Frustration among eleven commuting Pauli strings on five qubits

Each site has a spin ½ with Pauli matrices X, Y, Z, and a string is a product of these. Using the relations among its commuting terms, find the lowest eigenvalue E₀ of
  (a) H = −3X₁Y₂ − 5X₁Y₃ − 3Y₂Y₃ + 5Z₄Z₅ + 5X₁X₄Y₅ − 5Y₂Y₄X₅ − 5Y₂X₄Y₅ − 2Y₃Y₄X₅ − 4Z₁Z₂X₃Z₄ − 3Y₁Z₂Z₃Z₄ − 3Y₁Z₂Z₃Z₅
  (b) H = −2Y₁Y₂ − 2Y₁X₃ − Y₂X₃ − 2Z₄X₅ + 2Y₁X₄Z₅ + Y₁Y₄Y₅ − 2Y₂Y₄Y₅ − X₃Y₄Y₅ − X₃X₄Z₅ + X₁X₂Z₃Z₄ − 2Z₁Z₂Z₃X₅
  (c) H = 2Y₁Y₂ − 3Y₁Y₃ − 5Y₂Y₃ − 4X₄X₅ + 4Y₁Y₄Z₅ − 3Y₂Y₄Z₅ − 2Y₂Z₄Y₅ − 5Y₃Z₄Y₅ − 5Z₁Z₂X₃X₅ + 2Y₁Y₂X₄X₅ − 3X₁X₂Z₃Z₄Z₅

(a) Give each string the sign that H favours: g₁ = X₁Y₂, g₂ = X₁Y₃, g₃ = Y₂Y₃, g₄ = −Z₄Z₅, g₅ = −X₁X₄Y₅, g₆ = Y₂Y₄X₅, g₇ = Y₂X₄Y₅, g₈ = Y₃Y₄X₅, g₉ = Z₁Z₂X₃Z₄, g₁₀ = Y₁Z₂Z₃Z₄, g₁₁ = Y₁Z₂Z₃Z₅. With the projectors uₖ = (1 − gₖ)/2,
  H = −43 + 6u₁ + 10u₂ + 6u₃ + 10u₄ + 10u₅ + 10u₆ + 10u₇ + 4u₈ + 8u₉ + 6u₁₀ + 6u₁₁.

Where a product is −1, at least one factor is −1. Among the frustrated products are
  g₁g₅g₇ = (−Y₂X₄Y₅)(Y₂X₄Y₅) = −1, so u₁ + u₅ + u₇ ≥ 1
  g₄g₆g₇ = (−Y₂X₄Y₅)(Y₂X₄Y₅) = −1, so u₄ + u₆ + u₇ ≥ 1
  g₄g₁₀g₁₁ = (−Y₁Z₂Z₃Z₅)(Y₁Z₂Z₃Z₅) = −1, so u₄ + u₁₀ + u₁₁ ≥ 1
With weights 6, 4 and 6 they add up to 6u₁ + 10u₄ + 6u₅ + 4u₆ + 10u₇ + 6u₁₀ + 6u₁₁ ≥ 16. No coefficient exceeds H's, so E₀ ≥ −43 + 16 = −27.

The strings g₁, g₂, g₄, g₅ and g₉ are independent, so some state has g₁ = g₂ = g₄ = g₅ = g₉ = 1. In it
  g₃ = g₁g₂ = 1
  g₆ = g₁g₄g₅ = 1
  g₇ = −g₁g₅ = −1
  g₈ = g₂g₄g₅ = 1
  g₁₀ = −g₂g₉ = −1
  g₁₁ = g₂g₄g₉ = 1
It pays for g₇ and g₁₀, and has energy −43 + 10 + 6 = −27. The bounds meet, so E₀ = −27.

(b) Let g₁ = Y₁Y₂, g₂ = Y₁X₃, g₃ = Y₂X₃, g₄ = Z₄X₅, g₅ = −Y₁X₄Z₅, g₆ = −Y₁Y₄Y₅, g₇ = Y₂Y₄Y₅, g₈ = X₃Y₄Y₅, g₉ = X₃X₄Z₅, g₁₀ = −X₁X₂Z₃Z₄, g₁₁ = Z₁Z₂Z₃X₅. Then
  H = −17 + 4u₁ + 4u₂ + 2u₃ + 4u₄ + 4u₅ + 2u₆ + 4u₇ + 2u₈ + 2u₉ + 2u₁₀ + 4u₁₁.

Among the frustrated products are
  g₁g₆g₇ = (−Y₂Y₄Y₅)(Y₂Y₄Y₅) = −1, so u₁ + u₆ + u₇ ≥ 1
  g₂g₅g₉ = (−X₃X₄Z₅)(X₃X₄Z₅) = −1, so u₂ + u₅ + u₉ ≥ 1
  g₂g₄g₅g₈ = (Y₁X₃Z₄X₅)(−Y₁X₄Z₅)(X₃Y₄Y₅) = (−X₃Y₄Y₅)(X₃Y₄Y₅) = −1, so u₂ + u₄ + u₅ + u₈ ≥ 1
With weights 2, 2 and 2 they add up to 2u₁ + 4u₂ + 2u₄ + 4u₅ + 2u₆ + 2u₇ + 2u₈ + 2u₉ ≥ 6, so E₀ ≥ −17 + 6 = −11.

The strings g₁, g₂, g₄, g₅ and g₁₀ are independent, so some state has g₁ = g₂ = g₄ = g₁₀ = 1, g₅ = −1. In it
  g₃ = g₁g₂ = 1
  g₆ = g₄g₅ = −1
  g₇ = −g₁g₄g₅ = 1
  g₈ = −g₂g₄g₅ = 1
  g₉ = −g₂g₅ = 1
  g₁₁ = g₁g₄g₁₀ = 1
It pays for g₅ and g₆, and has energy −17 + 4 + 2 = −11. The bounds meet, so E₀ = −11.

(c) Let g₁ = −Y₁Y₂, g₂ = Y₁Y₃, g₃ = Y₂Y₃, g₄ = X₄X₅, g₅ = −Y₁Y₄Z₅, g₆ = Y₂Y₄Z₅, g₇ = Y₂Z₄Y₅, g₈ = Y₃Z₄Y₅, g₉ = Z₁Z₂X₃X₅, g₁₀ = −Y₁Y₂X₄X₅, g₁₁ = X₁X₂Z₃Z₄Z₅. Then
  H = −38 + 4u₁ + 6u₂ + 10u₃ + 8u₄ + 8u₅ + 6u₆ + 4u₇ + 10u₈ + 10u₉ + 4u₁₀ + 6u₁₁.

Among the frustrated products are
  g₁g₂g₃ = (−Y₂Y₃)(Y₂Y₃) = −1, so u₁ + u₂ + u₃ ≥ 1
  g₂g₆g₈g₁₀ = (Y₁Y₂Y₃Y₄Z₅)(Y₃Z₄Y₅)(−Y₁Y₂X₄X₅) = (Y₁Y₂X₄X₅)(−Y₁Y₂X₄X₅) = −1, so u₂ + u₆ + u₈ + u₁₀ ≥ 1
  g₃g₄g₅g₉g₁₁ = (Y₂Y₃X₄X₅)(−Y₁Y₄Z₅)(Z₁Z₂X₃X₅)(X₁X₂Z₃Z₄Z₅) = (−Y₁Y₂Y₃Z₄Y₅)(Z₁Z₂X₃X₅)(X₁X₂Z₃Z₄Z₅) = (−X₁X₂Z₃Z₄Z₅)(X₁X₂Z₃Z₄Z₅) = −1, so u₃ + u₄ + u₅ + u₉ + u₁₁ ≥ 1
  g₅g₆g₈g₉g₁₁ = (−Y₁Y₂)(Y₃Z₄Y₅)(Z₁Z₂X₃X₅)(X₁X₂Z₃Z₄Z₅) = (−Y₁Y₂Y₃Z₄Y₅)(Z₁Z₂X₃X₅)(X₁X₂Z₃Z₄Z₅) = (−X₁X₂Z₃Z₄Z₅)(X₁X₂Z₃Z₄Z₅) = −1, so u₅ + u₆ + u₈ + u₉ + u₁₁ ≥ 1
With weights 4, 2, 2 and 4 they add up to 4u₁ + 6u₂ + 6u₃ + 2u₄ + 6u₅ + 6u₆ + 6u₈ + 6u₉ + 2u₁₀ + 6u₁₁ ≥ 12, so E₀ ≥ −38 + 12 = −26.

The strings g₁, g₂, g₄, g₅ and g₉ are independent, so some state has g₁ = g₄ = g₅ = g₉ = 1, g₂ = −1. In it
  g₃ = −g₁g₂ = 1
  g₆ = g₁g₅ = 1
  g₇ = g₁g₄g₅ = 1
  g₈ = −g₂g₄g₅ = 1
  g₁₀ = g₁g₄ = 1
  g₁₁ = g₁g₂g₄g₅g₉ = −1
It pays for g₂ and g₁₁, and has energy −38 + 6 + 6 = −26. The bounds meet, so E₀ = −26.